Conditions for an energy difference from 2-RDM bounds: 6 electrons in 6 orbitals of [H₃C···H···C≡CH]⁺ with H1 1.31 Å from C2 and 1.28 Å from C6

The reacting complex [H₃C···H···C≡CH]⁺, with H1 1.31 Å from C2 and 1.28 Å from C6, in a straight line. Its heavy atoms lie along y. Bond lengths in Å: C6–C7 1.19. We keep 6 electrons in 6 localized RHF/6-31G orbitals, and freeze the other 16. Filled in the mean field: 1 = σ(C2–H1–C6), 2 = πx(C6–C7), 3 = πz(C6–C7). Empty: 4 = πx*(C6–C7), 5 = πz*(C6–C7), 6 = py(C2).

H = Σ h_pq E_pq + ½ Σ (pq|rs)(E_pq E_rs − δ_qr E_ps), where E_pq = a_p†a_q + b_p†b_q, and a and b annihilate up and down electrons. Our bounds are for this finite model, defined by these rounded integrals, with h_pq = h_qp, (pq|rs) = (qp|rs) = (rs|pq) and all others zero. All energies are in millihartree.
h11 = −2851, h22 = −2643, h33 = −2643, h44 = −2288, h55 = −2288, h66 = −1633, h16 = 316, h24 = −222, h35 = −222
(11|11) = 593, (11|22) = 327, (11|33) = 327, (11|44) = 326, (11|55) = 326, (11|66) = 439, (22|22) = 488, (22|33) = 448, (22|44) = 489, (22|55) = 453, (22|66) = 206, (33|33) = 488, (33|44) = 453, (33|55) = 489, (33|66) = 206, (44|44) = 518, (44|55) = 477, (44|66) = 204, (55|55) = 518, (55|66) = 204, (66|66) = 619
(12|12) = 15, (13|13) = 15, (14|14) = 19, (15|15) = 19, (16|16) = 93, (23|23) = 20, (24|24) = 143, (25|25) = 14, (26|26) = 2, (34|34) = 14, (35|35) = 143, (36|36) = 2, (45|45) = 21, (46|46) = 2, (56|56) = 2
(11|16) = −82, (11|24) = 100, (11|35) = 100, (22|16) = −61, (22|24) = 15, (22|35) = 12, (33|16) = −61, (33|24) = 12, (33|35) = 15, (44|16) = −62, (44|24) = −15, (44|35) = −12, (55|16) = −62, (55|24) = −12, (55|35) = −15, (66|16) = 83, (66|24) = 47, (66|35) = 47
(12|14) = 16, (12|26) = −5, (12|46) = −6, (13|15) = 16, (13|36) = −5, (13|56) = −6, (14|26) = −5, (14|46) = −7, (15|36) = −5, (15|56) = −7, (16|24) = −26, (16|35) = −26, (23|25) = 1, (23|34) = 1, (23|45) = 18, (24|35) = 114, (25|34) = 14, (25|45) = −2, (26|46) = 2, (34|45) = −2, (36|56) = 2

Let Δ be the energy of the lowest triplet with 6 electrons less that of the lowest singlet with 6, which is a spin gap within these orbitals. The difference of two lower bounds only estimates Δ. A rigorous window takes each lower bound against the other state's upper bound, so its width is the sum of the two gaps. Which conditions narrow it? The variational 2-RDM (two-electron reduced density matrix) lower bound, or bootstrap, is a semidefinite program. Its unknowns are the one- and two-body moments (expectation values), and it minimizes ⟨H⟩ under conditions that the true state meets. The moments that it finds, the minimizer, need not be those of any state. They can be taken real, and averaged over spin rotations and the changes of orbitals' signs that leave H unchanged. For an open shell, averaging over rotations makes the program smaller but the bound weaker. We start with the sum rules ⟨N⟩ = 6, ⟨E_pq N⟩ = 6⟨E_pq⟩ and ⟨S²⟩ = 0 for the singlet, or ⟨N⟩ = 6, ⟨E_pq N⟩ = 6⟨E_pq⟩ and ⟨S²⟩ = 2 for the triplet, and with ⟨O†O⟩ ≥ 0 for every O that removes two electrons (the P condition), adds two (Q) or moves one (G). At each step we try further conditions, going on to larger ones, up to a limit, if none gains much. We shortlist them by their results, and from that list keep for both states the cheapest that narrows the window at least three quarters as much as the best. Where a cost differs between the states we give the larger.

For orbital 1, say, α1 = a1†a1, β1 = b1†b1, α1′ = 1 − α1, n1 = E11, m1 = 2 − n1, q1 = n1 − 1, S1 is its spin, and s1 and d1 project on single and double occupation. Numbers are computed in floating point unless they are called proved. Proved bounds are rounded outwards. Unproved energies and gains can be off by 1 in their last digit, as we round them so that they add up. Working uses the printed numbers, an expectation value given without working uses the unrounded moments, and a 0 may be a small number rounded.

The upper bounds come from trial states. Their main configurations are given as the number of electrons in each orbital, with their weights rounded down.
With 6 electrons, the lowest singlet eigenvector is at −10480.117, with 222000 92.9%, 211110 2.3%, 202200 1.8%, 220020 1.8%, 022002 0.36%, 200220 0.17%.
With 6 electrons, the lowest triplet eigenvector is at −10230.796, with 212100 47.8%, 221010 47.8%, 201210 1.6%, 210120 1.6%, 012102 0.19%, 021012 0.19%.
They put Δ at 249.321.

Step 1. P, Q and G leave gaps of 4.219 and 97.968. So the difference of the two lower bounds has an error of −93.749, and the window on Δ has width 102.187.

We look at the singlet. We show a few of the moments, rounded, in units of 10⁻⁴. We mostly pick ones that differ a lot from the trial state's, or that a test below depends on.
moment | meaning | trial state | minimizer
d6 | py(C2) doubly occupied | 40 | 47
m1n6 | holes in σ(C2–H1–C6) times electrons in py(C2) | 182 | 230
m2n6 | holes in πx(C6–C7) times electrons in py(C2) | 17 | 106
n4n6 | electrons in πx*(C6–C7) times electrons in py(C2) | 17 | 111
n5n6 | electrons in πz*(C6–C7) times electrons in py(C2) | 17 | 111
E42² | a pair from πx(C6–C7) to πx*(C6–C7) | −2781 | −2948
E42E53 | electrons from πx(C6–C7) to πx*(C6–C7) and from πz(C6–C7) to πz*(C6–C7) | −2903 | −3137
Against the trial state, the minimizer changes the terms of H that move no electrons by +6.80. Among the others, it saves most on moving two electrons from πx(C6–C7) and πz(C6–C7) to πx*(C6–C7) and πz*(C6–C7) (−5.20), then a pair from πx(C6–C7) to πx*(C6–C7) (−2.40), then a pair from πz(C6–C7) to πz*(C6–C7) (−2.40).
With K = n4 + n5 + n6 electrons excited, ⟨K(K − 1)⟩/⟨K⟩ would be 1 for double excitations alone. It is 1.12 in the trial state and 1.32 in the minimizer, whose excitations come in larger bunches.

To find the numbered tests, we scan thousands of simple inequalities at the minimizer, and pick a few that it breaks, favouring short ones with a large estimated gain. For contrast, we sometimes add one that it meets.

(1) X = α6 + β6 − α1′ takes integer values, so X(X − 1) ≥ 0.
⟨½X(X − 1)⟩ = ⟨α1′ − α1′α6 − α1′β6 + α6β6⟩ = 63 − 61 − 54 + 47 = −5, which is impossible. The trial state gives 1.4. Mixing in 5/6.4 ≈ 78% of the trial state would repair it, so alone it can close at most that much of the gap.

We look at the triplet.
moment | meaning | trial state | minimizer
s4 | πx*(C6–C7) singly occupied | 5004 | 1857
q2q3 | excess electrons in πx(C6–C7) times excess electrons in πz(C6–C7) | 11 | 7229
q2q4 | excess electrons in πx(C6–C7) times excess electrons in πx*(C6–C7) | −4995 | −7980
q2q5 | excess electrons in πx(C6–C7) times excess electrons in πz*(C6–C7) | −11 | −7195
E42E53 | electrons from πx(C6–C7) to πx*(C6–C7) and from πz(C6–C7) to πz*(C6–C7) | −2 | −2237
Against the trial state, the minimizer changes the terms of H that move no electrons by −42.09. Among the others, it saves most on moving two electrons from πx(C6–C7) and πz(C6–C7) to πx*(C6–C7) and πz*(C6–C7) (−45.90), then a pair from πx(C6–C7) to πx*(C6–C7) (−13.85), then a pair from πz(C6–C7) to πz*(C6–C7) (−13.85).

(2) The spin of πz(C6–C7) can couple to πx*(C6–C7) only while that holds one electron, and S3·S4 is −¾ in a singlet and ¼ in a triplet. So S3·S4 ≤ ¼ s4.
⟨¼ s4 − S3·S4⟩ = ¼(1857) − 549 ≈ −85, which is impossible. The trial state gives 1255. So alone it can close at most 85/1340 ≈ 6% of the gap.

(3) X = α2 + β2 + α4 − 1 takes integer values, so X(X − 1) ≥ 0.
⟨½X(X − 1)⟩ = ⟨1 − α2 − β2 − α4 + α2β2 + α2α4 + β2α4⟩ = 10000 − 8676 − 8676 − 1197 + 7605 + 560 + 323 = −61, which is impossible. The trial state gives 0.3.

(4) An orbital that is empty or doubly occupied acts as a spin ½ (Anderson's pseudospin), which adding a pair flips. W = ¼[(n2 − 1)(n3 − 1) + (E23² + E32²)] is a product of the pseudospins of πx(C6–C7) and πz(C6–C7). It is ¼ or −¾ if neither is singly occupied, and otherwise 0. So W ≤ ¼(1 − s3).
⟨¼(1 − s3) − W⟩ = ⟨¼ − ¼ s3 − ¼ q2q3 − ½ E32²⟩ = 2500 − ¼(2141) − ¼(7229) − ½(161) = 77, so it holds. The trial state gives 1246.

Erdahl's T1 condition is ⟨O†O + OO†⟩ ≥ 0 for any sum O of products of three annihilators. The three-body terms cancel. T2 is like T1, but for products of a creator followed by two annihilators. T2′ extends T2 by letting each of its two squares add its own single annihilators, on any of the same orbitals, to O. Braces limit O to some orbitals. Three sets in braces give the orbitals for each of O's three factors. Doublet or quartet limits O to that spin. We can ask that a few orbitals have a positive reduced density matrix, with only the electron numbers and spins that the other orbitals can complete. Its higher moments are new unknowns, shared with any other condition on those orbitals.
A condition's cost is its number of Lagrange multipliers: one for an equation or inequality, and r(r + 1)/2 for each spin block with r rows, which makes 2034 for P, Q and G. Its gain is the rise in the bound when we add it and solve again.
To search for good orbitals for a type of condition, we estimate the gains of many choices for one state, solve with up to three of the most promising, and list the best for that state. Other candidates may just take the orbitals of a numbered test. In all we solve with 35 conditions, and list 13. From a long list like this one we also drop some at random, but never the best of all for that state.
condition | cost | singlet's gain | triplet's gain | error | width
(1) alone | 1 | 0.184 | 2.171 | −91.762 | 99.832
(2) alone | 1 | 0.000 | 0.769 | −92.980 | 101.418
(1) for every choice of orbitals | 30 | 0.184 | 2.270 | −91.663 | 99.733
(2) for every choice of orbitals | 30 | 0.004 | 2.992 | −90.761 | 99.191
(3) for every choice of orbitals | 30 | 0.184 | 2.270 | −91.663 | 99.733
doublet T2 on {2,3,4,5}†{1}{1,6} | 78 | 0.241 | 3.781 | −90.209 | 98.165
T2 on {2,3,4,5}†{1}{1,6} | 88 | 0.245 | 3.781 | −90.213 | 98.161
T1 on {1,4,5,6} | 220 | 0.525 | 3.942 | −90.332 | 97.720
T1 on {1,2}{2,3,6}{4,5,6} | 587 | 1.017 | 6.970 | −87.796 | 94.200
density matrix of {1,2,5,6} | 860 | 0.904 | 7.889 | −86.764 | 93.394
all of T1 | 2695 | 2.073 | 9.251 | −86.571 | 90.863
T2′ on {2,3,4,5}†{1,2,3}{3,5,6} | 3768 | 0.701 | 6.345 | −88.105 | 95.141
T2′ on {1,2,3,4,5}†{1,2,3}{4,5,6} | 6288 | 1.838 | 7.305 | −88.282 | 93.044
We keep the density matrix of {1,2,5,6}, and the gaps become 3.315 and 90.079.

Step 2. The triplet has the larger gap. The unit is now 10⁻³.
moment | meaning | trial state | minimizer
q2q3 | excess electrons in πx(C6–C7) times excess electrons in πz(C6–C7) | 1 | 750
q2q5 | excess electrons in πx(C6–C7) times excess electrons in πz*(C6–C7) | −1 | −750
q3q4 | excess electrons in πz(C6–C7) times excess electrons in πx*(C6–C7) | −1 | −749
E23E54 | electrons from πz(C6–C7) to πx(C6–C7) and from πx*(C6–C7) to πz*(C6–C7) | −498 | −42
E42E53 | electrons from πx(C6–C7) to πx*(C6–C7) and from πz(C6–C7) to πz*(C6–C7) | 0 | −243

The negative eigenvalues of the whole T1 matrix, over spin orbitals, add up to −145 in those units, with most weight on products of the orbitals 345 (11%), 234 (10%), 235 (7%) and 245 (7%). Those of T2 add up to −438, led by 3†24 (7%), 4†35 (6%), 2†34 (5%) and 3†34 (5%).

(5) W = S3·S5 − 3 S3·S6 vanishes unless πz(C6–C7) has an unpaired electron. If only orbital 5 has one too, W ≥ −¾, and if only 6 has, W ≥ −¾. If both have, W is −½ in the quartet and ½ ± ½√13 in the doublets. So, rounding down, W ≥ −(11/8) s3.
⟨(11/8) s3 + S3·S5 − 3 S3·S6⟩ = (11/8)(199) + 33 − 3(40) ≈ 187, so it holds. The trial state gives 813.

(6) This tests the amplitude for moving two electrons from πz(C6–C7) and πx*(C6–C7) to πx(C6–C7) and πz*(C6–C7) with the T1 operators u = a2a3b4, v = a2b3a4 and w = a2b2a5, writing (u,v) for ⟨u†v + vu†⟩.
(u,u) = ⟨α2α3β4 + α2′α3′β4′⟩ = ⟨1 − α2 − α3 − β4 + α2α3 + α2β4 + α3β4⟩ = 1000 − 879 − 880 − 121 + 831 + 39 + 45 = 35
(v,v) = ⟨α2β3α4 + α2′β3′α4′⟩ = ⟨1 − α2 − β3 − α4 + α2β3 + α2α4 + β3α4⟩ = 1000 − 879 − 880 − 121 + 803 + 61 + 45 = 29
(w,w) = ⟨α2β2α5 + α2′β2′α5′⟩ = ⟨1 − α2 − β2 − α5 + α2β2 + α2α5 + β2α5⟩ = 1000 − 879 − 879 − 120 + 779 + 74 + 50 = 25
(u,v) = ⟨−a3†b4†b3a4⟩ = 36
(u,w) = ⟨−a5†b2†b4a3⟩ = −17
(v,w) = ⟨a5†b2†b3a4⟩ = −2
For O = 2u − 2v + w, (O,O) = 4(35) + 4(29) + 25 − 8(36) + 4(−17) − 4(−2) = −67, which is impossible. The trial state gives 2250.

condition | cost | singlet's gain | triplet's gain | error | width
T1 on {2}{2,3}{4,5} | 24 | 0.366 | 1.963 | −85.167 | 91.065
density matrix of {2,3,4,5} | 860 | 1.323 | 5.432 | −82.655 | 86.639
density matrix of {1,2,3,4} | 860 | 0.222 | 75.749 | −11.237 | 17.423
doublet T2 on {2,3,4,5}†{2,3,5}{2,3,4,5} | 1830 | 0.868 | 3.289 | −84.343 | 89.237
T2 on {2,3,4,5}†{2,3,5}{2,3,4,5} | 2130 | 0.872 | 3.289 | −84.347 | 89.233
all of T1 | 2695 | 1.193 | 4.313 | −83.644 | 87.888
We keep the density matrix of {1,2,3,4}, and the gaps become 3.093 and 14.330.

Step 3. The triplet has the larger gap.
moment | meaning | trial state | minimizer
q3 | excess electrons in πz(C6–C7) | 466 | 497
q3q5 | excess electrons in πz(C6–C7) times excess electrons in πz*(C6–C7) | −500 | −528
S3·S5 | spin correlation of πz(C6–C7) and πz*(C6–C7) | 124 | 102
E52E34 | electrons from πx(C6–C7) to πz*(C6–C7) and from πx*(C6–C7) to πz(C6–C7) | 0 | −25
E52E43 | electrons from πx(C6–C7) to πz*(C6–C7) and from πz(C6–C7) to πx*(C6–C7) | −181 | 19

(7) This tests the amplitude for moving two electrons from πx(C6–C7) and πx*(C6–C7) to πz(C6–C7) and πz*(C6–C7) with the T1 operators u = a3b3a5, v = a2a3b4 and w = b2a3a4.
(u,u) = ⟨α3β3α5 + α3′β3′α5′⟩ = ⟨1 − α3 − β3 − α5 + α3β3 + α3α5 + β3α5⟩ = 0
(v,v) = ⟨α2α3β4 + α2′α3′β4′⟩ = ⟨1 − α2 − α3 − β4 + α2α3 + α2β4 + α3β4⟩ = 94
(w,w) = ⟨β2α3α4 + β2′α3′α4′⟩ = ⟨1 − β2 − α3 − α4 + β2α3 + β2α4 + α3α4⟩ = 93
(u,v) = ⟨a5†b3†b4a2⟩ = −8
(u,w) = ⟨−a5†b3†b2a4⟩ = 4
(v,w) = ⟨−a2†b4†b2a4⟩ = 79
For O = 3u + v − w, (O,O) = 9(0) + 94 + 93 + 6(−8) − 6(4) − 2(79) = −43, which is impossible. The trial state gives 2.2.

condition | cost | singlet's gain | triplet's gain | error | width
(7) alone | 1 | 0.002 | 0.370 | −10.869 | 17.051
density matrix of {2,3,4,5} | 860 | 1.215 | 11.745 | −0.707 | 4.463
doublet T2 on {2,3,4,5} | 2080 | 0.758 | 2.737 | −9.258 | 13.928
T2 on {2,3,4,5} | 2380 | 0.769 | 2.737 | −9.269 | 13.917
all of T1 | 2695 | 1.024 | 2.593 | −9.668 | 13.806
We keep the density matrix of {2,3,4,5}, and the gaps become 1.878 and 2.585.

For comparison, P, Q and G would leave 2.146 and 88.717 with all of T1 at a cost of 2695, or 0.800 and 88.701 with all of T2′ at a cost of 30201.

For the member of the multiplet with Sz = S, which S₊ annihilates, instead of the average over rotations, P, Q and G alone would cost 5772 and leave an energy gap of 1.919 for the triplet.

For the conditions that we kept, the Lagrange multipliers write H as a constant plus terms with nonnegative expectation values (a sum-of-squares certificate, too long to print). Rounding them and the trial states, checking in exact arithmetic and rounding the result outwards proves −10481.995 ≤ E(singlet) ≤ −10480.116 and −10233.381 ≤ E(triplet) ≤ −10230.795.
So 246.735 ≤ Δ ≤ 251.200.